A moment bootstrap for the Kondo–Hubbard model on the dice lattice at n = 1

Spin-½ electrons move on an infinite two-dimensional lattice with sites A, B and C in each cell. Each site i also has a localized spin ½, labelled i′. Each cell's bonds, with the far end's cell offset in brackets, are A–B, B–A(1,0), C–A(1,0), B–A(0,1), C–A(0,1), C–A(1,1). Coordination numbers are 6 for A, and 3 for B and C.

  H = −Σ_bonds t T_ij + Σ_sites [(U/2) q_i² + J_K S_i·S_i′],

with T_ij = Σ_σ (c†_iσ c_jσ + h.c.), q_i = n_i − 1 and S_i the spin at i. Here t = 1, U = 12 and J_K = −8. There is n = 1 electron per site, and e is the ground-state energy per site. Which families of operators raise the lower bound on e most?

Bounds on e are rounded outwards (lower ones down, upper ones up). Gaps and percentages come from the rounded bounds.

For any operators O_a, the matrix ⟨O_a† O_b⟩ is positive semidefinite. The expectation values (moments) of a ground state averaged over the symmetries of H, particle–hole included, obey this. So the least energy of all symmetric moments that do, and that have the given density, is a lower bound, which a sum of squares certifies. Sites are named by position, so B10 is site B of cell (1,0). The equations of motion
  [c↑(A11), H] = −[c↑(C00) + c↑(B01) + c↑(C01) + c↑(B10) + c↑(C10) + c↑(B11)] + 12(n↓(A11) − ½) c↑(A11) − 4(S(A11′)·σ c(A11))↑,
  [c↑(B00), H] = −[c↑(A00) + c↑(A01) + c↑(A10)] + 12(n↓(B00) − ½) c↑(B00) − 4(S(B00′)·σ c(B00))↑
suggest which O to try, with σ the Pauli matrices.

Positive density matrices on single bonds, kept throughout, give e ≥ −3.3457. At that optimum the amplitudes g = ⟨c†_i↑ c_j↑⟩ around the unprimed orbital of site A have Σg² = 6 × 0.3045² ≈ 0.556, above Pauli's limit ⟨n↑⟩(1 − ⟨n↑⟩) = 0.500 × 0.500 ≈ 0.250. Operators are taken from windows: those of radius 0 to 3, counted in bonds, around the site A00 hold 1, 7, 13 and 31 sites. Taking as O every c_i and c†_i in the largest window gives −3.1179. That optimum has Σg² = 6 × 0.189² ≈ 0.214. The orbital is empty, spin up, spin down or doubly occupied with probabilities 0.024, 0.476, 0.476 and 0.024, for which Cauchy–Schwarz allows 0.476(√0.024 + √0.024)² ≈ 0.046, so no state has these moments. Adding b_iσ = (2n_i,−σ − 1)c_iσ and S_i′ c_i gives −2.3503. With windows of radius 0, 1, 2 and 3 this bound is −3.3457, −2.5125, −2.3515 and −2.3503.

Upper bounds come from trial states. Uncorrelated sites, filled at random so as to minimize just the on-site terms, have energy −2. A Fermi sea among frozen local spins (a net spin of 0.33 per site) gives e ≤ −2.2438. Separate strips holding 7/9 of the bonds, in matrix-product states of bond dimension 50, give e ≤ −2.2063. A gap is the distance from a lower bound to −2.2438, relative to the energy −2 + 2.2438 = 0.2438 gained over the uncorrelated sites.

Each round now tries every remaining family and keeps the best. One-site operators fill the window of radius 2, and the others that of radius 1, which has 6 bonds. Here a pair i, j is a bond; a triple i, j, k is any three connected sites; l is two bonds from i. Adjoints and all spin components are included, and an index may be primed. A ground state also has ⟨[H, O]⟩ = 0, which is tried for number-conserving O of low degree whose equation needs no new moments. Trials above a size limit were skipped. Each entry is the rise of the rounded lower bound, in percent of the distance 0.1065 from −2.3503 to the upper bound, and 0 stands for anything under 0.05.
family | new moments at first | round 1 | round 2 | round 3 | round 4 | round 5 | round 6
{n_i, n_i², S_i S_i′, S_i, c†_i c_j} | 103 | 0 | 0 | 0.5 | 0 | 0.1 | 0.1
{c_i c_i, c_i c_j} | 14 | 0 | 0 | 0 | 0 | 0 | 0
q_i c_j | 54 | 0 | 0.6 | 0.6 | 0.4 | 0.2 | kept
S_i c_j | 155 | 35.0 | kept | kept | kept | kept | kept
c†_i c_j c_j | 54 | 0 | 0.2 | 0.3 | 0.2 | 0.1 | 0.3
S_i S_j | 39 | 0 | 0.7 | 0.4 | 0.1 | 0.1 | 0.1
S_i b_j | 155 | 32.4 | 7.1 | 6.5 | kept | kept | kept
c†_i c_j c_k | 532 | 0 | 1.8 | not tried | not tried | not tried | not tried
S_i c_l | 193 | 5.0 | 12.8 | kept | kept | kept | kept
⟨[H, O]⟩ = 0 | 0 | 0 | 2.0 | 2.2 | 1.1 | kept | kept
Once S_i c_j is in, the gain from S_i c_l grows from 5.0% to 12.8%. Once S_i c_j is in, the gain from ⟨[H, O]⟩ = 0 grows from 0% to 2.0%. Most of what S_i b_j offered in round 1 is also supplied by S_i c_j.

In the ladder each row adds to those above it. The last columns are some uncertified means at one optimum. Sums and limits use their unrounded values.
added | moments | largest matrix | seconds for this solve alone | lower bound | gap | S_i·S_i′ on A | q_i² on A | S_i·S_i′ on B and C | q_i² on B and C | T_ij | Σg² | its Cauchy–Schwarz limit
bonds only | 33 | 10 | <0.1 | −3.3457 | 452% | 0.211 | 0.130 | 0.211 | 0.130 | 1.218 | 0.556 | 0.113
c_i | 38 | 31 | <0.1 | −3.1179 | 359% | 0.237 | 0.048 | 0.237 | 0.048 | 0.756 | 0.214 | 0.046
{b_i, S_i′ c_i} | 99 | 93 | 0.1 | −2.3503 | 44% | 0.234 | 0.054 | 0.242 | 0.027 | 0.328 | 0.040 | 0.051
S_i c_j | 254 | 117 | 0.3 | −2.3130 | 28% | 0.234 | 0.059 | 0.243 | 0.025 | 0.305 | 0.035 | 0.055
S_i c_l | 469 | 177 | 2 | −2.2994 | 23% | 0.235 | 0.056 | 0.243 | 0.023 | 0.289 | 0.031 | 0.053
S_i b_j | 717 | 201 | 3 | −2.2925 | 20% | 0.235 | 0.053 | 0.243 | 0.024 | 0.285 | 0.031 | 0.050
⟨[H, O]⟩ = 0 | 717 | 201 | 3 | −2.2913 | 19% | 0.237 | 0.049 | 0.244 | 0.022 | 0.272 | 0.028 | 0.046
q_i c_j | 800 | 213 | 4 | −2.2911 | 19% | 0.237 | 0.049 | 0.244 | 0.022 | 0.273 | 0.028 | 0.047
c†_i c_j c_j | 883 | 225 | 4 | −2.2908 | 19% | 0.237 | 0.050 | 0.244 | 0.022 | 0.273 | 0.028 | 0.047
all the others at once | 1683 | 315 | 21 | −2.2896 | 19% | 0.237 | 0.049 | 0.244 | 0.021 | 0.269 | 0.027 | 0.046
A spin with six neighbours has Σ_j S_i·S_j ≥ −2. In the row 'c_i', the unprimed orbital of site A holds a spin with probability 0.952, which allows −1.904, yet the sum is −2.995. The later rows respect this to 0.01 on that orbital.

From the bound −2.2908 after round 6, leaving out {b_i, S_i′ c_i} costs 0.1675; c_i costs 0.1449; S_i c_l costs 0.0123; S_i c_j costs 0.0089; S_i b_j costs 0.0037; ⟨[H, O]⟩ = 0 costs 0.0012; q_i c_j costs 0.0004; c†_i c_j c_j costs 0.0003.

The gap 0.0458 of the best bound splits among the terms of H by the difference of their uncertified means:
term | coefficient per site | mean in the bound | in the best trial state | part of the gap
S_i·S_i′ on A | −8/3 | 0.2373 | 0.2390 | −0.005
q_i² on A | 2 | 0.0487 | 0.0431 | −0.011
S_i·S_i′ on B and C | −16/3 | 0.2441 | 0.2445 | −0.002
q_i² on B and C | 4 | 0.0214 | 0.0218 | 0.002
T_ij | −2 | 0.2691 | 0.2380 | 0.062

Result: −2.2896 ≤ e ≤ −2.2438, a gap of 19%.